BeB⁸⁺ at a bond length of 0.25: a two-sided bound from Temple's inequality, and the terms that raise the lower bound

An electron moves around two fixed nuclei on the z axis: A, of charge 5, at z = −0.125, and B, of charge 4, at z = 0.125. The boron nucleus is A, not B. The electron's distances are a from A and b from B. E is the ground-state energy. In atomic units, without the constant Coulomb energy between A and B,
  H = −∇²/2 + V, with V = −5/a − 4/b.
The task is to bound E from both sides, without a basis set. Proved bounds are rounded outwards at each step, starting from unrounded values. The window and the final percentages come from the printed energies, and a number after “at most” is rounded up.

The configurations are |a − b| ≤ 0.25 ≤ a + b. Let c = (a² + b² − 0.0625)/(2ab), the cosine of the angle between the directions to A and B. The lowest state is unique and has no nodes, so it is a function of a and b. With Δ = ∇²,
  |∇a|² = 1, |∇b|² = 1, ∇a·∇b = c, Δa = 2/a, Δb = 2/b.

Let E₁ be the next level among states of this form, or the start of their continuum if there is none. On these states (H − E)(H − E₁) ≥ 0, as no level lies between. For a trial state with mean ⟨H⟩ < E₁ and variance σ² = ⟨H²⟩ − ⟨H⟩², that gives
  ⟨H⟩ − σ²/(E₁ − ⟨H⟩) ≤ E ≤ ⟨H⟩ (Temple's inequality).
E₁ may be replaced by a proved lower bound that is still above ⟨H⟩, but not by a variational estimate, which is too high. So first bound E₁ from below.

Give the nuclei shares κ₁ and κ₂ of the kinetic energy, with κ₁ + κ₂ = 1. The two parts are hydrogen-like, with levels −25/(2κ₁n²) and −8/(κ₂n²) for n ≥ 1. At the best split, these add up to −(5/n₁ + 4/n₂)²/2. By Weyl's inequality, n₁ = n₂ = 1 bounds the lowest level, and n₁ = 2, n₂ = 1 the second. This proves E₁ ≥ −21.125.

That argument ignores how much the two nuclei's lowest orbitals overlap. The Birman–Schwinger principle uses it. Let T = (k² − ∇²)/2. The eigenvalues of T⁻¹(1/a) are 1/(kn) for n ≥ 1, and the largest belongs to the Sturmian exp(−ka). So in the inner product ⟨f|T|g⟩,
  kT⁻¹(5/a + 4/b) ≤ 9/2 + (5Π₁ + 4Π₂)/2,
where Π₁ and Π₂ project on the two nuclei's Sturmians. Their overlap is O = (1 + w) exp(−w), with w = 0.25k, so the second largest eigenvalue of 5Π₁ + 4Π₂ is Λ = 4.5 − √(0.25 + 20O²). At most one level lies below −k²/2 if 9/2 + Λ/2 ≤ k. Iterate, working from unrounded values and rounding k up:
  k | O | Λ | 9/2 + Λ/2
  6.5 | 0.5169 | 2.1349 | 5.5675
  5.57 | 0.5944 | 1.7950 | 5.3975
  5.4 | 0.6092 | 1.7300 | 5.3650
  5.37 | 0.6118 | 1.7185 | 5.3592
  5.36 | 0.6127 | 1.7146 | 5.3573
The condition holds at k = 5.36, which proves E₁ ≥ −14.4.

The better of these is E₁ ≥ −14.4. Now take ψ = P exp(−S). For any function g,
  H(g exp(−S)) = (Wg + ∇S·∇g − Δg/2) exp(−S), with W = V + ΔS/2 − |∇S|²/2.
The variance is the mean square of Hψ/ψ − ⟨H⟩, the deviation of the local energy. Each round shows how much of it lies in a few regions, but chooses its term by scanning a fixed list of 13 terms for P and 3 for S, with S limited to three terms in all. A constant in a denominator is tried at two values, and the better is used. Terms are ranked by the lower bound that they give. The best term, one of the next four, the one with the lowest ⟨H⟩ and a few drawn at random are shortlisted and optimized more thoroughly, and the best of them is kept. A large variational calculation, which is no part of the proof, is done first to set the regions and the constants, to measure gains and to judge when to stop.
The tables below are only computed. Those of the shortlists use unrounded values, and leave out near-ties with the best. For each state that is kept, P is optimized again after S is rounded, and ⟨H⟩ and σ² are enclosed by quadrature with rigorous error bounds.

Start with S = 4.5a + 2.7b and P = 1. The local energy is
  W = −0.5/a − 1.3/b − 13.77 − 12.15c,
so its mean and variance follow from those of its terms, which are shown rounded:
  term | mean | covariances with the terms so far
  1/a | 5.711 | 27.71
  1/b | 4.719 | −0.13, 15.07
  c | 0.4486 | −0.910, −0.800, 0.2256
Then ⟨H⟩ ≈ −28.211 and σ² ≤ 29.3. Temple's correction is at most 29.3/13.8 ≤ 2.13, which proves −30.35 ≤ E ≤ −28.21.

Round 1. Of four regions, which may overlap, those with the most variance are:
  region | probability | share of σ² | mean deviation there
  a < 0.1 | 10% | 21% | within ±0.05
  b < 0.1 | 5% | 50% | −8
  c < −0.4 | 8% | 28% | 7
With S = αa + βb, some shortlisted terms for P have these values of ∇S·∇g − Δg/2:
  g = 1/(a + b): 1/(a(a + b)²) + 1/(b(a + b)²) − α(1 + c)/(a + b)² − β(1 + c)/(a + b)² − 2(1 + c)/(a + b)³
  g = (a − b)²: −2(a − b)/a + 2(a − b)/b + 2(c − 1) + 2α(1 − c)(a − b) + 2β(a − b)(c − 1)
  g = 1/(0.3 + a + b): 1/(a(0.3 + a + b)²) + 1/(b(0.3 + a + b)²) − α(1 + c)/(0.3 + a + b)² − β(1 + c)/(0.3 + a + b)² − 2(1 + c)/(0.3 + a + b)³
  g = ab: −a/b − b/a − c + αb + βa + αac + βbc
With all the parameters optimized again for each shortlisted term:
  term | its coefficient | ⟨H⟩ | σ² | lower bound
  1/(a + b) in P | 0.020 | −28.22050 | 28.4 | −30.28
  (a − b)² in P | 2.5 | −28.38593 | 0.659 | −28.4331
  (a − b)⁴ in S | −19 | −28.34160 | 9.96 | −29.056
  1/(0.3 + a + b) in P | 0.13 | −28.21362 | 28.6 | −30.29
  ab in P | −1.8 | −27.91924 | 27.3 | −29.94
Keep (a − b)² in P. Rounded, S = 3.96a + 2.9b and P = 1 + 2.5(a − b)².
Then ⟨H⟩ ≈ −28.38586 and σ² ≤ 0.662. Temple's correction is at most 0.662/13.9 ≤ 0.0477, which proves −28.4336 ≤ E ≤ −28.3858.

Round 2. Of four regions, which may overlap, those with the most variance are:
  region | probability | share of σ² | mean deviation there
  b < 0.1 | 6% | 16% | 0.3
  a > 0.5 | 6% | 25% | 1.7
  c < −0.4 | 7% | 13% | 0.6
With S = αa + βb, some shortlisted terms for P have these values of ∇S·∇g − Δg/2:
  g = (a − b)³: −3(a − b)²/a + 3(a − b)²/b + 6(a − b)(c − 1) + 3α(1 − c)(a − b)² + 3β(a − b)²(c − 1)
  g = (a + b)²: −2(a + b)/a − 2(a + b)/b − 2(1 + c) + 2α(1 + c)(a + b) + 2β(1 + c)(a + b)
With all the parameters optimized again for each shortlisted term:
  term | its coefficient | ⟨H⟩ | σ² | lower bound
  ab in P | −0.61 | −28.40013 | 0.223 | −28.4161
  1/(0.3 + a + b) in P | −0.073 | −28.40242 | 0.114 | −28.4106
  (a − b)³ in P | 0.48 | −28.38643 | 0.607 | −28.4298
  (a + b)² in P | −0.15 | −28.40013 | 0.223 | −28.4161
  (a − b)⁴ in S | −0.91 | −28.38546 | 0.649 | −28.4319
Keep 1/(0.3 + a + b) in P. Rounded, S = 4.15a + 3.08b and P = 1 + 2.2(a − b)² − 0.07/(0.3 + a + b).
Then ⟨H⟩ ≈ −28.402421 and σ² ≤ 0.116. Temple's correction is at most 0.116/14.0 ≤ 0.00829, which proves −28.41072 ≤ E ≤ −28.40242.

Round 3. Of four regions, which may overlap, those with the most variance are:
  region | probability | share of σ² | mean deviation there
  a < 0.1 | 9% | 8% | −0.15
  b < 0.1 | 6% | 51% | 0.43
  c < −0.4 | 7% | 29% | −0.03
With S = αa + βb, some shortlisted terms for P have these values of ∇S·∇g − Δg/2:
  g = a: −1/a + α + βc
With all the parameters optimized again for each shortlisted term:
  term | its coefficient | ⟨H⟩ | σ² | lower bound
  (a − b)⁴ in S | −1.1 | −28.40236 | 0.0890 | −28.4087
  a in P | −0.32 | −28.40330 | 0.0492 | −28.4068
  ab in P | −0.22 | −28.40287 | 0.0991 | −28.4100
  1/(a + b) in P | 0.0038 | −28.40260 | 0.109 | −28.4104
  (a − b)² in S | −0.77 | −28.40251 | 0.0817 | −28.4083
Keep a in P. Rounded, S = 3.83a + 3.06b and P = 1 + 2.12(a − b)² − 0.07/(0.3 + a + b) − 0.32a.
Then ⟨H⟩ ≈ −28.403275 and σ² ≤ 0.0502. Temple's correction is at most 0.0502/14.0 ≤ 0.00359, which proves −28.40687 ≤ E ≤ −28.40327.

Round 4. Of four regions, which may overlap, those with the most variance are:
  region | probability | share of σ² | mean deviation there
  a < 0.1 | 9% | 29% | 0.10
  b < 0.1 | 6% | 34% | 0.21
  c < −0.4 | 7% | 26% | −0.01
With S = αa + βb, some shortlisted terms for P have these values of ∇S·∇g − Δg/2:
  g = 1/(0.1 + b)³: 3/(b(0.1 + b)⁴) − 3β/(0.1 + b)⁴ − 3αc/(0.1 + b)⁴ − 6/(0.1 + b)⁵
  g = b²: −3 + 2βb + 2αbc
  g = 1/(1 + a + b): 1/(a(1 + a + b)²) + 1/(b(1 + a + b)²) − α(1 + c)/(1 + a + b)² − β(1 + c)/(1 + a + b)² − 2(1 + c)/(1 + a + b)³
With all the parameters optimized again for each shortlisted term:
  term | its coefficient | ⟨H⟩ | σ² | lower bound
  (a − b)⁴ in S | −1.4 | −28.403422 | 0.00690 | −28.40391
  1/(0.1 + b)³ in P | 0.0000027 | −28.403331 | 0.0413 | −28.40628
  b² in P | no gain (meaning under about 1% of what is left to gain)
  1/(1 + a + b) in P | −0.23 | −28.403468 | 0.0430 | −28.40654
Keep (a − b)⁴ in S, although 1/(1 + a + b) in P gives a lower ⟨H⟩. Rounded, S = 3.77a + 3.06b − 1.4(a − b)⁴ and P = 1 + 2.005(a − b)² − 0.072/(0.3 + a + b) − 0.376a.
Then ⟨H⟩ ≈ −28.4034207 and σ² ≤ 0.00694. Temple's correction is at most 0.00694/14.0 ≤ 4.96×10⁻⁴, which proves −28.403917 ≤ E ≤ −28.403420.

Round 5. Of four regions, which may overlap, those with the most variance are:
  region | probability | share of σ² | mean deviation there
  b < 0.1 | 6% | 8% | 0.005
  a > 0.5 | 5% | 19% | 0.10
  c < −0.4 | 7% | 12% | −0.07
With S = αa + βb + γ(a − b)⁴, some shortlisted terms for P have these values of ∇S·∇g − Δg/2:
  g = b²: −3 + 2βb + 8γb(a − b)³(c − 1) + 2αbc
  g = 1/(1 + a + b): 1/(a(1 + a + b)²) + 1/(b(1 + a + b)²) − α(1 + c)/(1 + a + b)² − β(1 + c)/(1 + a + b)² − 2(1 + c)/(1 + a + b)³
  g = 1/(a + b): 1/(a(a + b)²) + 1/(b(a + b)²) − α(1 + c)/(a + b)² − β(1 + c)/(a + b)² − 2(1 + c)/(a + b)³
  g = ab: −a/b − b/a − c + αb + βa + 4γa(a − b)³(c − 1) + 4γb(1 − c)(a − b)³ + αac + βbc
  g = (a + b)²: −2(a + b)/a − 2(a + b)/b − 2(1 + c) + 2α(1 + c)(a + b) + 2β(1 + c)(a + b)
With all the parameters optimized again for each shortlisted term:
  term | its coefficient | ⟨H⟩ | σ² | lower bound
  b² in P | −0.028 | −28.4034663 | 0.00589 | −28.403887
  1/(1 + a + b) in P | −0.14 | −28.4035249 | 0.00422 | −28.403827
  1/(a + b) in P | 0.0032 | −28.4035110 | 0.00406 | −28.403801
  ab in P | −0.047 | −28.4034464 | 0.00585 | −28.403864
  (a + b)² in P | −0.012 | −28.4034464 | 0.00585 | −28.403864
Keep 1/(a + b) in P, although 1/(1 + a + b) in P gives a lower ⟨H⟩. Rounded, S = 3.79a + 3.08b − 1.4(a − b)⁴ and P = 1 + 1.96(a − b)² − 0.088/(0.3 + a + b) − 0.367a + 0.00297/(a + b).
Then ⟨H⟩ ≈ −28.4035059 and σ² ≤ 0.00420. Temple's correction is at most 0.00420/14.0 ≤ 3.00×10⁻⁴, which proves −28.403806 ≤ E ≤ −28.403505.
In one more round, the best term closes less than a fifth of the gap from the last table's best bound to the large calculation's E, so stop here.

The window is 3.0×10⁻⁴ wide, at most 1.1×10⁻⁵ of the binding energy below the continuum at 0. The large variational calculation gives E ≈ −28.403588 and E₁ ≤ −11.5 (computed). So 72% of the window lies below E, and a better bound on E₁ could cut Temple's correction by at most 18%.